Two electrons in LiHe₃⁷⁺, with neighbouring nuclei 0.6 bohr apart

Nuclei of charges 3, 2, 2 and 2 are fixed with the last three 0.6 bohr from the first, along perpendicular axes. In atomic units and in the continuum, an electron has h = −∇²/2 − Σ Zₖ/rₖ. Bound the lowest level E of H = h₁ + h₂ + 1/r₁₂.

Final and intermediate bounds are rounded outwards (lower ones down, upper ones up). Gaps come from the printed bounds.

1. The united atom. Sharing the kinetic energy and the repulsion as 1/3, 2/9, 2/9, 2/9 makes H an average of ions of charge 9. Their bare ground state has ⟨r₁₂⟩ = 35/144, so Bazley's projection gives E ≥ −81 + min(144/35, 243/8) = −2691/35 ≥ −76.89.

2. The two lowest levels e₁ and e₂ of h. With K = (κ² − ∇²)/2, each 1/rₖ is K/κ on e^(−κrₖ) and at most K/(2κ) on its K-orthogonal complement (Coulomb Sturmians). In K's inner product their normalized overlap is S = (1 + κd)e^(−κd) at distance d. So h's nth level is at least −κ²/2 if Σ Zₖ + λₙ ≤ 2κ, where λₙ is the nth largest eigenvalue of SₖₗZₗ.
At κ = 6.12, S is at most 0.1188 (d = 0.6) and 0.0345 (d = 0.6√2), and λ₁ is at most the largest row sum with the weights 1, 0.33, 0.33, 0.33:
nucleus 1: 3 + 1.98·0.1188 ≤ 3.236
nuclei 2, 3 and 4: 2 + (3·0.1188 + 1.32·0.0345)/0.33 = 3.218
As 9 + 3.236 ≤ 2·6.12, e₁ ≥ −6.12²/2 ≥ −18.73.
At κ = 5.60, S, rounded up by less than 0.001, is 0.152 and 0.050, and by interlacing λ₂ is at most the largest absolute row sum after removing nucleus 1:
nuclei 2, 3 and 4: 2 + 4·0.050 = 2.2
As 9 + 2.2 ≤ 2·5.60, e₂ ≥ −15.68. Without repulsion, E ≥ −2·18.73 = −37.46.

3. Projecting on the unknown orbital. With Δ = e₂ − e₁, the dipole sum rule limits each coordinate's variance in h's ground state to 1/(2Δ), so ⟨r₁₂⟩ ≤ √(3/Δ) for two electrons in it. Bazley's bound 2e₁ + min(√(Δ/3), Δ) rises with both levels, so their lower bounds may stand in.
E ≥ −2·18.73 + min(√(3.05/3), 3.05) ≥ −36.46.

4. A trial state. Put both electrons in (1 + s)e^(−s) at the centre of charge, with s = 4.4r. Its kinetic energy is (3/14)·4.4², its self-repulsion is (5373/12544)·4.4, and its potential is 4.4·v(s), with v = 1/s − (1/s + 19/14 + 5s/7 + s²/7)e^(−2s).
Charge 3 at distance 0.6√(4/27): s ≤ 1.0162 and v ≥ 0.56288.
Charge 6 at distance 0.6√(19/27): s ≤ 2.2147 and v ≥ 0.40275.
So E ≤ (3/7)·4.4² − 8.8·(3·0.56288 + 6·0.40275) + (5373/12544)·4.4 ≤ −25.94.

Result: −36.46 ≤ E ≤ −25.94. Relative to the trial state's total binding, 25.94, the gaps are 196% (united atom), 44.4% (no repulsion) and 40.6% (sum rule). A Gaussian basis gives e₁ ≈ −14.68 and e₂ ≈ −8.70 (uncertified), with which step 3 would give −27.95.

Second case. Nuclei of charges 3, 2, 2 and 2 are fixed with the last three 0.8 bohr from the first, along perpendicular axes.

1. The united atom. As in the last case.

2. The two lowest levels e₁ and e₂ of h.
At κ = 6.03, S is at most 0.0468 (d = 0.8) and 0.0086 (d = 0.8√2), and λ₁ is at most the largest row sum with the weights 1, 0.14, 0.14, 0.14:
nucleus 1: 3 + 0.84·0.0468 ≤ 3.040
nuclei 2, 3 and 4: 2 + (3·0.0468 + 0.56·0.0086)/0.14 ≤ 3.038
As 9 + 3.040 ≤ 2·6.03, e₁ ≥ −6.03²/2 ≥ −18.19.
At κ = 5.53, S, rounded up by less than 0.001, is 0.066 and 0.014, and by interlacing λ₂ is at most the largest absolute row sum after removing nucleus 1:
nuclei 2, 3 and 4: 2 + 4·0.014 = 2.056
As 9 + 2.056 ≤ 2·5.53, e₂ ≥ −15.30. Without repulsion, E ≥ −2·18.19 = −36.38.

3. Projecting on the unknown orbital.
E ≥ −2·18.19 + min(√(2.89/3), 2.89) ≥ −35.40.

4. A trial state. Put both electrons in e^(−s) at nucleus 1, with s = 3r. Its kinetic energy is (1/2)·3², its self-repulsion is (5/8)·3, and its potential is 3·v(s), with v = 1/s − (1/s + 1)e^(−2s).
Charge 3 at the centre: v = 1.
Charge 6 at distance 0.8: s = 2.4 and v ≥ 0.40500.
So E ≤ 3² − 6·(3 + 6·0.40500) + (5/8)·3 ≤ −21.70.

Result: −35.40 ≤ E ≤ −21.70. Relative to the trial state's total binding, 21.70, the gaps are 254% (united atom), 67.6% (no repulsion) and 63.1% (sum rule). A Gaussian basis gives e₁ ≈ −12.30 and e₂ ≈ −7.87 (uncertified), with which step 3 would give −23.38.